Gap of the AKLT model on a decorated cubic lattice

Put a spin 3 on each vertex of degree 6 of the cubic lattice (the hubs), and 1 spin 1 along each edge. H sums, over neighbouring pairs, the projector on their highest total spin. Its unique ground state Ω has one spin-½ singlet on each bond. Bound the gap Δ on all large tori.

All bounds and ranges are rounded outwards (lower limits down, upper ones up).

A star is a hub with ℓ sites on each leg. Its zero-energy states are labelled by a free spin ½ at the end of each leg. Their Gram matrix is the hub's symmetrizer, with each site multiplying its leg's σᶻ by −1/3 and σˣ, σʸ by −1/3. Normalized to mean 1, it has the eigenvalues
ℓ = 1: 512/729 (×5), 1792/2187 (×27), 3968/3645 (×25), 8128/5103 (×7)

Neighbouring stars share 2ℓ − 1 sites. Let δ be the cosine of the least nonzero angle between their zero-energy spaces, which such Gram matrices determine. The projectors P on the stars' excited states obey {P,P′} ≥ −δ(P + P′), and other pairs commute. So ΣP has a gap of at least 1 − 6δ:
ℓ | shared sites b | (1/3)ᵇ, for comparison | δ ≤ | 1 − 6δ ≥ | seconds
1 | 1 | 0.333 | 0.603 | −2.618 | 16

Upper bound. Act on Ω with Σ(−1)ⁱuᵢOᵢ over the spins 1 of one edge, which by symmetry gives a state orthogonal to it. On that edge and its two hubs, Ω is an unknown mixture within 36 zero-energy states, so the trial energy lies between the extreme eigenvalues of a problem of that size:
O | u | trial energy
Sᶻ | 1 | 0.11 to 0.965
S⁺ | 1 | 0.115 to 0.965

So Δ ≤ 0.965, and these stars overlap too little to prove a gap.